Testing whether energies add for a Coulomb-plus-linear potential in two dimensions

(a) A particle in two dimensions has H = −∇² + V with V = 2r − 4/r (ħ²/2m = 1). E₀ is its lowest energy. The ground state has no node, so work among radial states. Here ∇²ψ = ψ″ + ψ′/r, with weight r. Let e₁ and e₂ be the corresponding energies with V replaced by V₁ = −4/r and by V₂ = 2r. Prove or refute the claim E₀ ≥ e₁ + e₂.
(b) As in (a), with V = 2r − 6/r and V₁ = −6/r.

Bounds are rounded outwards (lower ones down, upper ones up). Percentages and bounds on e₁ + e₂ come from the rounded numbers as printed.

(a) Adding the two Hamiltonians counts the kinetic energy twice, so the claim is not automatic. For real W(r), integrating ‖ψ′ + Wψ‖² by parts gives H = A†A + U, with A = d/dr + W and U = V + div W − W², where div W = W′ + W/r (it is enough to treat ψ that vanish near r = 0). As A†A ≥ 0, H ≥ inf U, and a number lies under U if the difference can be written with no negative term.

For V₁. With W = a, U = −a² + (a − 4)/r, and inf U is largest near a = 4.00. For W = 4,
  div W = 4/r and W² = 16
  U = −16
so e₁ ≥ −16.

For V₂. With W = a, U = 2r − a² + a/r, and inf U is largest near a = 0.793. For W = 3/4,
  div W = 3/(4r) and W² = 9/16
  U = 2r − 9/16 + 3/(4r)
  r(U − 15/8) = 2r² − 39r/16 + 3/4 = 2(r − 39/64)² + 15/2048 ≥ 0
so e₂ ≥ 15/8 > 1.87.

For V. The state ψ = e^(−ar) has ⟨rⁿ⁺¹⟩/⟨rⁿ⟩ = (n + 2)/(2a), and kinetic energy a². So ⟨H⟩ = a² + 2/a − 8a, which has a minimum near a = 4.06, and a = 4 gives E₀ ≤ 16 + 1/2 − 32 = −31/2 = −15.5.

So E₀ ≤ −15.50 < −14.13 ≤ e₁ + e₂, and the claim is false. Numerically (uncertified) e₁ ≈ −16.000, e₂ ≈ 2.758 and E₀ ≈ −15.506, so the sum is off by 14% of the kinetic energy (16.5).

(b) For V₁. With W = a, U = −a² + (a − 6)/r, and inf U is largest near a = 6.00. For W = 6,
  div W = 6/r and W² = 36
  U = −36
so e₁ ≥ −36.

For V₂. With W = a, U = 2r − a² + a/r, and inf U is largest near a = 0.793. For W = 2/3,
  div W = 2/(3r) and W² = 4/9
  U = 2r − 4/9 + 2/(3r)
  r(U − 116/63) = 2r² − 16r/7 + 2/3 = 2(r − 4/7)² + 2/147 ≥ 0
so e₂ ≥ 116/63 > 1.84.

For V. The state ψ = e^(−ar) has ⟨rⁿ⁺¹⟩/⟨rⁿ⟩ = (n + 2)/(2a), and kinetic energy a². So ⟨H⟩ = a² + 2/a − 12a, which has a minimum near a = 6.03, and a = 6 gives E₀ ≤ 36 + 1/3 − 72 = −107/3 < −35.66.

So E₀ ≤ −35.66 < −34.16 ≤ e₁ + e₂, and the claim is false. Numerically (uncertified) e₁ ≈ −36.000, e₂ ≈ 2.758 and E₀ ≈ −35.668, so the sum is off by 6.7% of the kinetic energy (36.3).